Sobolev-type inequalities for a linear-plus-quartic potential in three dimensions

(a) A particle in three dimensions has H = −∇² + V with V = 2r⁴ + r (ħ²/2m = 1). E₀ is its lowest energy. Bound E₀ from below by integrals over the classically allowed region.
(b) E₀ is its lowest energy with angular momentum ℓ = 1. The rest is as in (a).
(c) E₀ is its lowest energy with angular momentum ℓ = 2. The rest is as in (a).

Bounds are rounded outwards (lower ones down, upper ones up), and integrals are rounded up. Gaps and percentages come from the rounded numbers as printed.

(a) The ground state has no node, so work among radial states. Here ∇²ψ = ψ″ + 2ψ′/r, with weight r².

On the line, a well −v binds with energy at most κ², where κ^(2p − 1) = Cₚ∫vᵖ, C₁ = 1/2, C₂ = 3/16 and C₃ = 5/36 (Keller's sharp form of Sobolev's inequality). In the variable ln r, H ≥ μ says that the well r²(μ − V) binds with κ ≤ 1/2. V increases, so for μ = V(R) it is enough that Cₚ∫r^(2p − 1)(μ − V)ᵖ dr over (0, R) is at most (1/2)^(2p − 1).

With r = Rs, μ − V = a(1 − s⁴) + b(1 − s), where a = 2R⁴ and b = R. Let Iₚ = ∫r^(2p − 1)(μ − V)ᵖ over (0, R).

I₁ = R²(a/3 + b/6) = 2R⁶/3 + R³/6. At R = 1.03, with each term rounded up, that is at most 0.7961 + 0.1822 = 0.9783, within the allowed 1, so E₀ ≥ 2·1.03⁴ + 1.03 > 3.28.

I₂ = R⁴(a²/12 + 13ab/180 + b²/60) = R¹²/3 + 13R⁹/90 + R⁶/60. At R = 1, with each term rounded up, that is at most 0.3334 + 0.1445 + 0.0167 = 0.4946, within the allowed 2/3, so E₀ ≥ 2 + 1 = 3.

I₃ = R⁶(8a³/315 + 12a²b/385 + 41ab²/3080 + b³/504) = 64R¹⁸/315 + 48R¹⁵/385 + 41R¹²/1540 + R⁹/504. At R = 0.95, with each term rounded up, that is at most 0.0808 + 0.0578 + 0.0144 + 0.0013 = 0.1543, within the allowed 9/40, so E₀ ≥ 2·0.95⁴ + 0.95 > 2.57.

Upper bound. The mean energy of any trial state is at least E₀. The state ψ = e^(−a²r²/2) has ⟨rⁿ⁺²⟩/⟨rⁿ⟩ = (n + 3)/(2a²) and ⟨r⟩ = 2/(√π·a), and kinetic energy 3a²/2. So ⟨H⟩ = 3a²/2 + 15/(2a⁴) + 2/(√π·a), which has a minimum near a = 1.50, and a = 3/2 gives E₀ ≤ 27/8 + 40/27 + 4/(3√π) < 5.61.

So 3.28 ≤ E₀ ≤ 5.61, a gap of 42% of the zero-point energy. Numerically (uncertified) E₀ ≈ 5.564. On the same scale the lower bounds 3.28, 3.00 and 2.57 miss it by 41%, 46% and 54%, and the upper by 0.83%.

(b) Writing ψ = rYf(r), with Y a spherical harmonic, makes f a radial function in 5 dimensions, with ∇²f = f″ + 4f′/r and weight r⁴.

In the variable ln r, H ≥ μ says that the well r²(μ − V) binds with κ ≤ 3/2. V increases, so for μ = V(R) it is enough that Cₚ∫r^(2p − 1)(μ − V)ᵖ dr over (0, R) is at most (3/2)^(2p − 1).

With r = Rs, μ − V = a(1 − s⁴) + b(1 − s), where a = 2R⁴ and b = R.

I₁ = R²(a/3 + b/6) = 2R⁶/3 + R³/6. At R = 1.25, with each term rounded up, that is at most 2.544 + 0.326 = 2.87, within the allowed 3, so E₀ ≥ 2·1.25⁴ + 1.25 = 785/128 > 6.132.

I₂ = R⁴(a²/12 + 13ab/180 + b²/60) = R¹²/3 + 13R⁹/90 + R⁶/60. At R = 1.37, with each term rounded up, that is at most 14.58 + 2.46 + 0.12 = 17.16, within the allowed 18, so E₀ ≥ 2·1.37⁴ + 1.37 > 8.415.

I₃ = R⁶(8a³/315 + 12a²b/385 + 41ab²/3080 + b³/504) = 64R¹⁸/315 + 48R¹⁵/385 + 41R¹²/1540 + R⁹/504. At R = 1.34, with each term rounded up, that is at most 39.43 + 10.06 + 0.9 + 0.03 = 50.42, within the allowed 2187/40, so E₀ ≥ 2·1.34⁴ + 1.34 > 7.788.

Upper bound. The state f = e^(−a²r²/2) has ⟨rⁿ⁺²⟩/⟨rⁿ⟩ = (n + 5)/(2a²) and ⟨r⟩ = 8/(3√π·a), and kinetic energy 5a²/2. So ⟨H⟩ = 5a²/2 + 35/(2a⁴) + 8/(3√π·a), which has a minimum near a = 1.57, and a = 8/5 gives E₀ ≤ 32/5 + 21875/8192 + 5/(3√π) < 10.011.

So 8.415 ≤ E₀ ≤ 10.011, a gap of 16% of the height above the bottom of the well. Numerically (uncertified) E₀ ≈ 9.9339. On the same scale the lower bounds 6.132, 8.415 and 7.788 miss it by 38%, 15% and 22%, and the upper by 0.78%.

(c) Writing ψ = r²Yf(r), with Y a spherical harmonic, makes f a radial function in 7 dimensions, with ∇²f = f″ + 6f′/r and weight r⁶.

In the variable ln r, H ≥ μ says that the well r²(μ − V) binds with κ ≤ 5/2. V increases, so for μ = V(R) it is enough that Cₚ∫r^(2p − 1)(μ − V)ᵖ dr over (0, R) is at most (5/2)^(2p − 1).

With r = Rs, μ − V = a(1 − s⁴) + b(1 − s), where a = 2R⁴ and b = R.

I₁ = R²(a/3 + b/6) = 2R⁶/3 + R³/6. At R = 1.35, with each term rounded up, that is at most 4.036 + 0.411 = 4.447, within the allowed 5, so E₀ ≥ 2·1.35⁴ + 1.35 > 7.99.

I₂ = R⁴(a²/12 + 13ab/180 + b²/60) = R¹²/3 + 13R⁹/90 + R⁶/60. At R = 1.565, with each term rounded up, that is at most 71.96 + 8.14 + 0.25 = 80.35, within the allowed 250/3, so E₀ ≥ 2·1.565⁴ + 1.565 > 13.56.

I₃ = R⁶(8a³/315 + 12a²b/385 + 41ab²/3080 + b³/504) = 64R¹⁸/315 + 48R¹⁵/385 + 41R¹²/1540 + R⁹/504. At R = 1.555, with each term rounded up, that is at most 574.2 + 93.7 + 5.4 + 0.2 = 673.5, within the allowed 5625/8, so E₀ ≥ 2·1.555⁴ + 1.555 > 13.24.

Upper bound. The state f = e^(−a²r²/2) has ⟨rⁿ⁺²⟩/⟨rⁿ⟩ = (n + 7)/(2a²) and ⟨r⟩ = 16/(5√π·a), and kinetic energy 7a²/2. So ⟨H⟩ = 7a²/2 + 63/(2a⁴) + 16/(5√π·a), which has a minimum near a = 1.64, and a = 5/3 gives E₀ ≤ 175/18 + 5103/1250 + 48/(25√π) < 14.89.

So 13.56 ≤ E₀ ≤ 14.89, a gap of 9.0% of the height above the bottom of the well. Numerically (uncertified) E₀ ≈ 14.784. On the same scale the lower bounds 7.99, 13.56 and 13.24 miss it by 46%, 8.3% and 10%, and the upper by 0.72%.